A Schur complement for two bosons and an impurity on a triangle

The bonds ⟨ij⟩ are 1–2, 1–3, 2–3. Two bosons hop with amplitude −t and an impurity with −t′. Two bosons on one site have energy U, and each boson on the impurity's site adds V. Enclose the lowest eigenvalue E₀ for
  (a) t = 3; t′ = 4; U = 12; V = 3
  (b) t = 1; t′ = 4; U = 12; V = −4
  (c) t = 1; t′ = 4; U = −4; V = 3

Bounds, including intermediate ones, are rounded outwards (lower ones down, upper ones up). Percentages come from the rounded numbers as printed.

(a) Let ψ depend on the particles' sites, in the order named. No off-diagonal element is positive, so by Perron–Frobenius some ground state is nonnegative and has every symmetry. Up to the site permutations (1 2 3) and (1 2), and exchanging the bosons, the amplitudes (with their weights) are ψ₁ on [1,1,1] (3), ψ₂ on [1,1,2] (6), ψ₃ on [1,2,1] (12), ψ₄ on [1,2,3] (6). The weight w counts the configurations that share an amplitude. H is symmetric for the squared norm Σ wψ², and ⟨H⟩ = Σ wψ(Hψ)/Σ wψ². On the amplitudes, H acts as
  (Hψ)₁ = 18ψ₁ − 8ψ₂ − 12ψ₃
  (Hψ)₂ = −4ψ₁ + 8ψ₂ − 6ψ₃ − 6ψ₄
  (Hψ)₃ = −3ψ₁ − 3ψ₂ − 4ψ₃ − 7ψ₄
  (Hψ)₄ = −6ψ₂ − 14ψ₃

Single out ψ₃, which has the lowest diagonal entry. Call its index a, and write Hₐₖ for the coefficient of ψₖ in (Hψ)ₐ. The block Q of the other amplitudes has no positive off-diagonal element. So for any positive vector u, it exceeds the diagonal matrix of the ratios dₖ = (Qu)ₖ/uₖ by a sum of squares. Eliminating those amplitudes then proves H ≥ E, if E is below every dₖ and Σₖ HₐₖHₖₐ/(dₖ − E) ≤ Hₐₐ − E. With u = (1, …, 1) the ratios are 10, −2, −6, and E = −16.3 passes:
  36/(10 + 16.3) + 18/(−2 + 16.3) + 98/(−6 + 16.3) ≤ 12.1422 ≤ −4 + 16.3 = 12.3.

With u = (4, 5, 8) the ratios are 8, −24/5, −15/4, and E = −15.53 passes:
  36/(8 + 15.53) + 18/(−24/5 + 15.53) + 98/(−15/4 + 15.53) ≤ 11.5267 ≤ −4 + 15.53 = 11.53.

For an upper bound, ψ = (3, 4, 6, 7) has Hψ = (−50, −58, −94, −108) and ⟨H⟩ = (−450 − 1392 − 6768 − 4536)/(27 + 96 + 432 + 294) = −4382/283 ≤ −15.4840. Second-order perturbation theory, Hₐₐ − Σₖ HₐₖHₖₐ/(Hₖₖ − Hₐₐ), gives −4 − 18/11 − 3/2 − 49/2 ≈ −31.636, provably too low.

Hence −15.53 ≤ E₀ ≤ −15.4840, a gap of 0.30% of the trial energy's depth below the best unsymmetrized configuration (at 0). Numerically (uncertified) E₀ ≈ −15.4903, so the lower bound has 86% of the slack.

(b) Now
  (Hψ)₁ = 4ψ₁ − 8ψ₂ − 4ψ₃
  (Hψ)₂ = −4ψ₁ + 8ψ₂ − 2ψ₃ − 2ψ₄
  (Hψ)₃ = −ψ₁ − ψ₂ − 9ψ₃ − 5ψ₄
  (Hψ)₄ = −2ψ₂ − 10ψ₃

Single out ψ₃. With u = (1, …, 1) the ratios are −4, 2, −2, and E = −13.79 passes:
  4/(−4 + 13.79) + 2/(2 + 13.79) + 50/(−2 + 13.79) ≤ 4.7762 ≤ −9 + 13.79 = 4.79.

With u = (4, 3, 8) the ratios are −2, −8/3, −3/4, and E = −13.47 passes:
  4/(−2 + 13.47) + 2/(−8/3 + 13.47) + 50/(−3/4 + 13.47) ≤ 4.4647 ≤ −9 + 13.47 = 4.47.

For an upper bound, ψ = (3, 2, 9, 7) has Hψ = (−40, −28, −121, −94) and ⟨H⟩ = (−360 − 336 − 13068 − 3948)/(27 + 24 + 972 + 294) = −5904/439 ≤ −13.4487. Second-order perturbation theory gives −9 − 4/13 − 2/17 − 50/9 ≈ −14.981, provably too low.

Hence −13.47 ≤ E₀ ≤ −13.4487, a gap of 0.23% of the trial energy's depth below the best unsymmetrized configuration (at −4). Numerically E₀ ≈ −13.4490, so the lower bound has 99% of the slack.

(c) Now
  (Hψ)₁ = 2ψ₁ − 8ψ₂ − 4ψ₃
  (Hψ)₂ = −4ψ₁ − 8ψ₂ − 2ψ₃ − 2ψ₄
  (Hψ)₃ = −ψ₁ − ψ₂ − 2ψ₃ − 5ψ₄
  (Hψ)₄ = −2ψ₂ − 10ψ₃

Single out ψ₂. With u = (1, …, 1) the ratios are −2, −8, −10, and E = −12.81 passes:
  32/(−2 + 12.81) + 2/(−8 + 12.81) + 4/(−10 + 12.81) ≤ 4.7996 ≤ −8 + 12.81 = 4.81.

With u = (8, 5, 6) the ratios are −1/2, −48/5, −25/3, and E = −12.4 passes:
  32/(−1/2 + 12.4) + 2/(−48/5 + 12.4) + 4/(−25/3 + 12.4) ≤ 4.3870 ≤ −8 + 12.4 = 4.4.

For an upper bound, ψ = (7, 10, 4, 5) has Hψ = (−82, −126, −50, −60) and ⟨H⟩ = (−1722 − 7560 − 2400 − 1800)/(147 + 600 + 192 + 150) = −1498/121 ≤ −12.3801. Second-order perturbation theory gives −8 − 16/5 − 1/3 − 1/2 ≈ −12.033, provably too high.

Hence −12.4 ≤ E₀ ≤ −12.3801, a gap of 0.24% of the trial energy's depth below the best unsymmetrized configuration (at −4). Numerically E₀ ≈ −12.3869, so the lower bound has 66% of the slack.